Weighted clusters for the SU(4) Heisenberg model on a modulated body-centred cubic lattice, J = (1, 0.4, 1, 0.6)

SU(4) spins, each with four colours, sit on an infinite body-centred cubic lattice with a periodic pattern of couplings. Its 3D cell has four sites (A, B1, B2, C), and B1(0,−1,0) is B1 shifted by (0,−1,0) cells. Each cell's 16 bonds form four symmetry classes:
class 1, J₁ = 1: A–B1, A–B1(0,−1,0), A–B2, A–B2(0,0,1) (making sheets)
class 2, J₂ = 0.4: A–B1(1,0,0), A–B1(1,−1,0), A–B2(1,0,0), A–B2(1,0,1) (making sheets)
class 3, J₃ = 1: B1–C(1,0,0), B1–C(1,0,1), B2–C(1,0,0), B2–C(1,−1,0) (making sheets)
class 4, J₄ = 0.6: B1–C, B1–C(0,0,1), B2–C, B2–C(0,−1,0) (making sheets)
H = Σ J Pᵢⱼ counts each bond once. Pᵢⱼ swaps two sites' colours. Bound the ground-state energy per site, e.

Bounds are rounded outwards (lower ones down, upper ones up), and a tiny safety margin can shift even round values. Unless stated otherwise, gaps and percentages come from the printed numbers.

Let p₁, p₂, p₃, p₄ be the means of ⟨P⟩ over each class. Then e = p₁ + 0.4 p₂ + p₃ + 0.6 p₄. The contents of Young diagrams with at most four rows show 2p₁ + 2p₃ + 2p₄ ≥ −3 on a six-arm star (B1, A, C, A(0,1,0), C(1,0,0), C(0,0,1), C(1,0,1)) and 2p₁ + 2p₂ + 2p₃ ≥ −3 on a six-arm star (B1, A, A(−1,0,0), A(0,1,0), C(1,0,0), A(−1,1,0), C(1,0,1)). Multiplying by 0.3 and 0.2 and summing gives e ≥ −1.5000.

Any state bounds e from above. These repeat a unit along the given cell vectors, perhaps with commuting or disjoint gates on top, so that interval arithmetic can evaluate them on the infinite lattice.
optimized unit | repeated by | e ≤
four unentangled spins | (1,0,0) (0,1,0) (0,0,1) | 10⁻⁶
one 8-site cluster | (1,1,0) (1,0,1) (1,−1,0) | −0.5549
one 8-site cluster joined by four 2-site gates | (1,0,1) (1,0,−1) (0,1,0) | −0.5549

For Anderson's cluster bound, spread one cell's total couplings, 4 for p₁, 1.6 for p₂, 4 for p₃ and 2.4 for p₄, over the matching terms in a cluster, to make an operator W. Averaged over its symmetry copies, ⟨W⟩ = 4e in the ground state, so e ≥ λ/4 for its lowest eigenvalue λ. The weights can be tuned, and other terms added with weights that cancel over equivalent places, since neither changes that average. These are four of 28 clusters tried with tuned weights, each the best trade-off of bound and simplicity in its size range, except III, picked as a weaker contrast:
I, B1 with four of its eight neighbours and one further site: B1, A(−1,0,0), A(−1,1,0), B1(−1,0,0), C, C(0,0,1)
II, a square with four of its 22 neighbours: A, B1, A(0,1,0), B1(1,0,0), C(1,0,0), C(1,0,1), B1(0,1,0), B1(0,−1,0)
III, B1 with four of its eight neighbours and three further sites: B1, A(−1,0,0), A(−1,1,0), B1(−1,0,0), C, C(0,0,1), B1(0,1,0), B1(0,−1,0)
IV, a class-3 bond with eight of its 14 neighbours: B1, C(1,0,0), B1(1,0,0), C, A, A(0,1,0), B2, B2(0,1,0), B2(1,0,0), B2(1,1,0)

The table has certified lower bounds on e, with the number of free weights in brackets. The gap is from a row's best bound to the best trial state's energy, relative to 1.3049, that state's depth below the infinite-temperature energy 0.75.
cluster | sites | bonds by class | equal weights | tuned weights | added pair terms | added three-site terms | gap | seconds
I | 6 | 2+2+2+2 | −1.7103 | none free | none free | none free | 89% | 0.1
II | 8 | 4+2+2+2 | −1.9662 | −1.6761 (1) | none free | none free | 86% | 0.6
III | 8 | 2+4+2+2 | −1.8780 | −1.7103 (1) | none free | none free | 89% | 0.6
IV | 10 | 4+4+3+6 | −1.5737 | −1.5034 (6) | −1.4807 (11) | not run | 71% | 6
On IV, tuned weights close 6.9% of the gap from −1.5737 and added pair terms 2.2%.

Number the sites of IV from 1 to 10. Each row's terms share its weight evenly.
for | terms | equal weight | mean in a ground state of that W | tuned weight
p₁ | 1–5, 1–6 | 2 | −0.617 | 2.75
p₁ | 5–7, 6–8 | 2 | −0.800 | 1.25
p₂ | 3–5, 3–6 | 0.8 | −0.520 | 0.66
p₂ | 5–9, 6–10 | 0.8 | −0.177 | 0.94
p₃ | 1–2 | 4/3 | −0.770 | 2.02
p₃ | 2–7, 2–8 | 8/3 | −0.651 | 1.98
p₄ | 1–4 | 0.4 | 0.234 | 0.35
p₄ | 2–3 | 0.4 | 0.214 | 0.68
p₄ | 2–9, 2–10 | 0.8 | 0.082 | 1.12
p₄ | 4–7, 4–8 | 0.8 | −0.484 | 0.25
Equal weights let p₄ be −0.484 on 4–7 but 0.234 on the equivalent 1–4. Tuning gives these two terms the weights 0.13 and 0.35, and both means become −0.021 in a mixture of the tuned W's lowest states. For the Young diagrams [3,3,2,2], [4,2,2,2], [3,3,3,1], [4,3,2,1], [5,2,2,1], W's lowest levels are −6.0138, −6.0132, −5.8078, −5.7709, −5.7481, and no other sector goes below the least of them. With these rounded weights, interval Cholesky factorization proves W ≥ −6.0138, so e ≥ −1.5035. The table's −1.5034 comes from a separate certificate, with the weights tuned to seven decimals.

That optimum still tells apart operators that the lattice makes equivalent. Added terms equalize the sets (a), (b) and (c) in turn, each the best of up to four tried, using three of the five further free weights.
set | added terms | mean just before its turn | weight
(a) | P on 1–9, 1–10 | 0.215 | 0.299
(a) | P on 3–7, 3–8 | −0.243 | −0.299
(b) | P on 7–8 | −0.191 | −0.053
(b) | P on 9–10 | 0.748 | 0.053
(c) | P on 1–7, 1–8 | −0.155 | −0.061
(c) | P on 3–9, 3–10 | 0.095 | 0.061
The ten earlier weights are now 2.419, 1.581, 0.768, 0.832, 1.763, 2.237, 0.347, 0.846, 0.986, 0.221. With this rounding, W ≥ −5.9264, so e ≥ −1.4816, a gain of 0.0219. With unrounded weights, the three steps bring 63%, 26% and 11% of the gain. The table's −1.4807 comes from a separate certificate, with all eleven free weights tuned to seven decimals.

The best lower bound is the table's entry for IV with added pair terms, whose certificate isn't printed. So −1.4807 ≤ e ≤ −0.5549, which is 0.5549 to 1.4807 below the unentangled state's 0.
uncertified mean | optimum of cluster IV | best trial state | difference × coefficient in e
p₁ | −0.6490 | −0.4024 | 0.2466
p₂ | −0.3644 | 0.2500 | 0.2458
p₃ | −0.6320 | −0.4024 | 0.2296
p₄ | −0.0898 | 0.2499 | 0.2038
The last column adds up to 0.9258, which is cluster IV's gap.

Retuning cluster II, without added terms, at other values of J₃ gives these bounds, beside its uncertified means:
J₃ | e ≥ | p₁ | p₂ | p₃ | p₄
0.25 | −1.4237 | −0.84 | −0.08 | 0.07 | −0.94
0.5 | −1.4460 | −0.78 | 0.06 | −0.26 | −0.93
0.75 | −1.5377 | −0.70 | 0.18 | −0.46 | −0.93
1.25 | −1.8444 | −0.59 | 0.41 | −0.72 | −0.87
1.5 | −2.0501 | −0.50 | −0.50 | −0.95 | 0.14
2 | −2.5343 | −0.50 | −0.50 | −0.98 | 0.20